Levels of the one-dimensional well sech²(x) + 0.5 sech⁴(x), from integrals of the potential

On the whole line, H = −d²/dx² − g v(x), with v = sech²(x) + 0.5 sech⁴(x). Write its levels as −κ², with κ₁ > κ₂ > …. Bound κ₁ for g = 0.2, 0.6, 1.6, 3, 6 and 15, using only integrals of v and its derivatives. Relative errors are in brackets.

Bounds are rounded outwards (lower ones down, upper ones up). Percentages come from the printed numbers.

The Faddeev–Zakharov trace identities say that Σκ = I₁ + m₀, Σκ³ = I₃ − 3m₂, Σκ⁵ = I₅ + 5m₄ and Σκ⁷ = I₇ − 7m₆. The I are the Korteweg–de Vries integrals below, and mₙ = −∫₀^∞ kⁿ ln|t(k)| dk/π, where t is the transmission amplitude. Since |t| ≤ 1, the mₙ are moments of a positive measure, and dropping them gives bounds that alternate in direction.

Here v′ = −2(1 + sech²(x)) tanh(x) sech²(x) and v″ = 2(−1 + 3 tanh²(x) − sech²(x) + 5 sech²(x) tanh²(x)) sech²(x). Over the whole line, and enclosed in interval arithmetic,
∫v = 8/3 ≈ 2.666667
∫v² = 92/35 ≈ 2.628571
∫v³ = 2176/693 ≈ 3.139971
∫v⁴ = 181472/45045 ≈ 4.028682
∫v′² = 848/315 ≈ 2.6920635
∫vv′² = 20992/9009 ≈ 2.3301143
∫v″² = 35648/3465 ≈ 10.288023

I₁ = (1/4)∫gv ≈ 0.6666667g
I₃ = (3/16)∫g²v² ≈ 0.4928571g²
I₅ = (5/32)∫(g³v³ − g²v′²/2) ≈ 0.4906205g³ − 0.2103175g²
I₇ = (35/256)∫(g⁴v⁴ − 2g³vv′² + g²v″²/5) ≈ 0.5507964g⁴ − 0.6371406g³ + 0.2813131g²

For g ≤ 1.6 there is exactly one level: I₁ > 0 requires one, a wall at x = 0 removes at most one, and a validated node count finds none on either side of it. So κ₁ lies above I₁ and I₅^(1/5) (if I₅ > 0), and below I₃^(1/3) and I₇^(1/7). Cauchy–Schwarz does better: m₂² ≤ m₀m₄ raises the lower bound, and m₄² ≤ m₂m₆ lowers the upper one. Errors are measured from the middle of the node count's interval.
- g = 0.2: the four integrals are about 0.133333, 0.0197143, −0.00448774 and 0.00703667. So κ₁ is above 0.133 (40%), and below 0.271 (22%) and 0.493 (122%). Cauchy–Schwarz leaves 0.162 (27%) to 0.253 (14%), and node counting gives 0.2218 < κ₁ < 0.2219.
- g = 0.6: the four integrals are about 0.400000, 0.177429, 0.0302597 and 0.0350336. So κ₁ is above 0.400 (26%) and 0.496 (7.8%), and below 0.562 (4.5%) and 0.620 (15%). Cauchy–Schwarz leaves 0.517 (3.9%) to 0.5467 (1.7%), and node counting gives 0.53781 < κ₁ < 0.53782.
- g = 1.6: the four integrals are about 1.06667, 1.26171, 1.47117 and 1.72013. So κ₁ is above 1.066 (1.3%) and 1.08027 (0.011%), and below 1.08058 (0.018%) and 1.08057 (0.017%). Cauchy–Schwarz leaves 1.08027 (0.011%) to 1.080421 (0.0028%), and node counting gives 1.080390 < κ₁ < 1.080391.

With any number of levels, κ₁³ ≤ I₃, κ₁⁷ ≤ I₇ and κ₁² ≥ I₅/I₃. If κ₁³ has to exceed I₃/2, then κ₁⁵ + (I₃ − κ₁³)^(5/3) ≥ I₅ is stronger.
- g = 3: the four integrals are about 2.00000, 4.43571, 11.3539 and 29.9435. So κ₁ is below 1.644 (1.2%) and 1.62518 (0.010%), and above 1.599 (1.6%) and 1.62445 (0.035%). As I₁ exceeds the best upper bound, there are at least two levels. Node counting gives 1.625013 < κ₁ < 1.625014, and numerically κ ≈ 1.625 and 0.5031, whose cubes make up 99.6% of I₃.
- g = 6: the four integrals are about 4.00000, 17.7429, 98.4026 and 586.337. So κ₁ is below 2.61 (5.2%) and 2.4858 (0.20%), and above 2.35 (5.3%) and 2.48012 (0.027%). As I₁ exceeds the best upper bound, there are at least two levels. Node counting gives 2.480786 < κ₁ < 2.480787, and numerically κ ≈ 2.480787, 1.347575 and 0.2684109, whose cubes make up 99.9% of I₃.
- g = 15: the four integrals are about 10.0000, 110.893, 1608.52 and 25797.0. So κ₁ is below 4.81 (14%) and 4.268 (1.5%), and above 3.80 (9.6%). As I₁ exceeds twice the best upper bound, there are at least three levels. Node counting gives 4.2031 < κ₁ < 4.2032, and numerically κ ≈ 4.2032, 3.0607, 1.9415 and 0.86245, whose cubes make up all but at most 0.01% of I₃.